Quantum Max Cut on a graph with 8 vertices and 12 edges

On 8 qubits, hᵢⱼ = (1 − SWAPᵢⱼ)/2 projects on a singlet. Bound the top eigenvalue λ of Σ hᵢⱼ over the 12 edges 1–2, 1–6, 2–3, 2–8, 3–4, 4–5, 4–6, 4–7, 5–6, 5–7, 6–7, 7–8.

Bounds are rounded outwards (lower ones down, upper ones up). Percentages come from the printed bounds, and the share of λ that the matching achieves is rounded down.

Any state's score bounds λ from below. A maximum cut, {1,3,5,7,8} | {2,4,6}, misses 4–6, 5–7, 7–8, and scores 9/2 as a product state. Singlets on the matching 1–2, 3–4, 5–6, 7–8 leave 1/4 on the other edges, and score 4 + 8/4 = 6.

From above, a star of d edges has Σh ≤ (d+1)/2, so the positive parts of 2⟨h⟩ − 1 form a fractional matching. Its dual, yᵢ + yⱼ ≥ 1 with y = 1 on {2,4,6,7} (0 elsewhere), gives λ ≤ (12 + 4)/2 = 8.

Squares of Hermitian operators are nonnegative, and expand by h² = h and {hᵢⱼ, hᵢₖ} = (hᵢⱼ + hᵢₖ − hⱼₖ)/2. Images are under the 6 symmetries generated by (3 8)(4 7) and (1 3)(4 6).
  (7 − 4h₁₂ − 5h₁₆)² = 49 − 30h₁₂ − 35h₁₆ − 10h₂₆, weight 5, 3 images
  (2 − (h₁₂ + h₂₃ + h₂₈))² = 4 − 2(h₁₂ + h₂₃ + h₂₈) − 0.5(h₁₃ + h₁₈ + h₃₈), weight 80
  (5 − 3(h₄₅ + h₅₆ + h₅₇))² = 25 − 12(h₄₅ + h₅₆ + h₅₇) − 4.5(h₄₆ + h₄₇ + h₆₇), weight 6
  (7 − 3(h₁₆ + h₄₆ + h₆₇) − 4h₅₆)² = 49 − 18(h₁₆ + h₄₆ + h₆₇) − 22h₅₆ − 4.5(h₁₄ + h₁₇ + h₄₇) − 6(h₁₅ + h₄₅ + h₅₇), weight 7, 3 images
The weighted sum is ≥ 0, with constant 3×5×49 + 80×4 + 6×25 + 3×7×49 = 2234. Dropping non-edges, each coefficient of −h should reach 310:
  1–2, 2–3, 2–8: 5×30 + 80×2 = 310
  1–6, 3–4, 7–8: 5×35 + 7×18 = 301, short by 9 each
  4–5, 5–6, 5–7: 6×12 + 2×7×6 + 7×22 = 310
  4–6, 4–7, 6–7: 6×4.5 + 2×7×18 + 7×4.5 = 310.5
Since h ≤ 1, λ ≤ (2234 + 27)/310 < 7.2936.

Diagonalization certifies 6.56898 ≤ λ ≤ 6.56899. Measured from the lower end, the stars are 22% off and these squares 11%. At level k of a hierarchy, a semidefinite program finds the best sum of squares of degree-k polynomials in Paulis or swaps:
  Pauli level 1 (9 moments): λ ≤ 8.3055, 26% off
  swap level 1 (53 moments): λ ≤ 6.7175, 2.3% off
  Pauli level 2 (53 moments): λ ≤ 6.5882, 0.29% off
  swap level 1 plus products of two edges (116 moments, 0.1 s): λ ≤ 6.56899, <0.001% off

Uncertified ⟨h⟩ at swap level 1 (in brackets, the top eigenstate), for one edge of each symmetry class: 0.61 (0.56) on 1–2, 0.77 (0.84) on 1–6, 0.54 (0.56) on 4–5, 0.32 (0.22) on 4–6. The relaxation puts 7.511 on the 21 pairs within {1,2,3,4,6,7,8}, where a total spin ≥ 1/2 allows (7 − 1)(7 + 3)/8 = 7.5. That constraint alone gains almost nothing.

Total spin 4 scores 0. For each lower total spin S, the top eigenvalue, and its bound from swap level 1 with ⟨hS²⟩ = S(S+1)⟨h⟩ imposed:
  S = 3, irrep [7,1], dimension 8 − 1 = 7: x/2 ≈ 2.651, where x² − 7x + 9 = 0; bound 2.729
  S = 2, irrep [6,2], dimension 28 − 8 = 20: 4.735; bound 4.881
  S = 1, irrep [5,3], dimension 56 − 28 = 28: 6.067; bound 6.307
  S = 0, irrep [4,4], dimension 70 − 56 = 14: x/2 ≈ 6.569, where x⁴ − 34x³ + 407x² − 1986x + 3150 = 0; bound 6.669
Only S = 0 has a bound reaching λ.

By the printed squares alone, the matching achieves 6/7.2936 ≥ 82.2% of λ.